Is Seidl's plan optimal for three electrons with a softened Coulomb repulsion?

On a continuous line, the unit cells from x = 0 to 9 have constant densities ρ = A 0.05, B 0.1, C 0.1, D 0.15, E 0.25, F 0.35, G 0.45, H 0.65, J 0.9. Pairs at distance d repel with w = 1/√(d² + 4). V is the least mean repulsion of any plan, a joint distribution of the 3 positions with density ρ.

Bounds on V are rounded outwards (lower ones down, upper ones up), and percentages come from the printed numbers. Numbers after “at least” are rounded down, and those after “within” up, as is the constant κ.

With ∫xρ = 19.45 and ∫x²ρ = 139.20, the mean d² of a pair is at most (139.20 − 378.3/3) = 13.1, which would need a fixed centre of mass. As w is falling and convex in d², V ≥ 0.725.

The running totals of ρ are 0.05, 0.15, 0.25, 0.4, 0.65, 1, 1.45, 2.1, 3. Seidl's plan puts particles where they reach t, t + 1 and t + 2, for t uniform in (0, 1), moving linearly through
t | positions | repulsion, at the unrounded positions
0 | 0, 6, 7.85 | 0.649
0.05 | 1, 6.11, 7.92 | 0.692
0.1 | 1.5, 6.22, 8 | 0.716
0.15 | 2, 6.33, 8.06 | 0.745
0.25 | 3, 6.56, 8.17 | 0.815
0.4 | 4, 6.89, 8.33 | 0.899
0.45 | 4.2, 7, 8.39 | 0.917
0.65 | 5, 7.31, 8.61 | 0.989
1 | 6, 7.85, 9 | 1.078
Integrating over t gives V ≤ 0.908414. The plan would be optimal if w were convex in d, but w is concave below d ≈ 1.41. The tangent at d = 2.55 stays under w down to 0, and using it on that stretch makes w convex and gives V ≥ 0.893121. The two differ because neighbours come within 1.16.

A plan on cell centres becomes a continuous one, with the same distances, when all particles slide together across their cells. This one gives V ≤ 0.9195:
probability | cells | d | repulsion, rounded
0.05 | AGJ | 6, 8, 2 | 0.15811 + 0.12127 + 0.35355 = 0.63293
0.1 | BGJ | 5, 7, 2 | 0.18570 + 0.13736 + 0.35355 = 0.67661
0.1 | CGJ | 4, 6, 2 | 0.22361 + 0.15811 + 0.35355 = 0.73527
0.15 | DGJ | 3, 5, 2 | 0.27735 + 0.18570 + 0.35355 = 0.81660
0.05 | EGJ | 2, 4, 2 | 0.35355 + 0.22361 + 0.35355 = 0.93071
0.1 | EHH | 3, 3, 0 | 0.27735 + 0.27735 + 0.50000 = 1.05470
0.1 | EHJ | 3, 4, 1 | 0.27735 + 0.22361 + 0.44721 = 0.94817
0.35 | FHJ | 2, 3, 1 | 0.35355 + 0.27735 + 0.44721 = 1.07811

For a lower bound, take any plan and round each coordinate up or down at random, independently and without bias, to a mesh of spacing h. That adds a variance of h²/6 on average, so if w″ ≤ κ the repulsion rises by at most κh²/6 for each pair, or κh²/2 in all. Here w″ peaks at d² = 6, and κ = 0.0253 suffices. Whatever the plan, each cell's weight goes equally to its ends, giving node occupations m. So for any potential u on the nodes, the rounded plan costs at least the mesh bound, Σmu + min(repulsion − Σu), minimized over all their configurations. For h = 1, with an optimal u rounded:
x = 0, 1, 2, 3, 4, 5, 6, 7, 8, 9: m = 0.025, 0.075, 0.1, 0.125, 0.2, 0.3, 0.4, 0.55, 0.775, 0.45; u = 0, 0.0437, 0.1023, 0.1837, 0.2677, 0.3818, 0.5293, 0.5692, 0.5692, 0.4452
Rounded down, Σmu is 1.3708 and the minimum is −0.46561, with particles at 3, 6 and 8.

Finer meshes, with upper bounds from sliding plans across cells of side h (the best of which stands for V in gap/V), give
h | nodes | mesh bound | κh²/2, rounded up | V ≥ | V ≤ | gap/V | time
1 | 10 | 0.9051 | 0.0127 | 0.8924 | 0.9195 | 3.0% | 0.01 s
1/2 | 19 | 0.9065 | 0.0032 | 0.9033 | 0.9111 | 0.86% | <0.01 s
1/4 | 37 | 0.90769 | 0.00080 | 0.90689 | 0.90856 | 0.18% | 0.01 s
1/8 | 73 | 0.90780 | 0.00020 | 0.90760 | 0.90804 | 0.048% | 0.05 s
1/16 | 145 | 0.907832 | 0.000050 | 0.907782 | 0.907899 | 0.013% | 0.3 s
1/32 | 289 | 0.907843 | 0.000013 | 0.907830 | 0.907863 | 0.0036% | 2 s

In the finest mesh plan, particles can coincide, and the centre of mass has variance 0.60, against 0.64 in Seidl's. A particle's mean distance to its nearest neighbour, by its cell, is (uncertified)
cell | A | B | C | D | E | F | G | H | J
Seidl's plan | 5.56 | 4.72 | 3.94 | 3.22 | 2.61 | 2.08 | 1.63 | 1.35 | 1.39
mesh plan | 5.56 | 4.72 | 3.94 | 3.22 | 2.74 | 1.98 | 1.72 | 1.10 | 1.53

The best of these bounds are 0.907830 ≤ V ≤ 0.907863, so Seidl's plan is too high by at least 0.060%. Changing the range in w = 1/√(d² + s), and taking the better of the mesh h = 1/16 and the bounds from Seidl's plan:
s | V ≥ | V ≤ | Seidl's plan | which is
0.25 | 1.2675 | 1.2676 | 1.2676 | optimal, as the tangent at d = 0.64 leaves w unchanged at all its distances
1 | 1.14971 | 1.14988 | 1.14988 | within 0.015%, but not proved optimal
9 | 0.72813 | 0.72819 | 0.73081 | too high by at least 0.35%
36 | 0.44155 | 0.44157 | 0.44468 | too high by at least 0.70%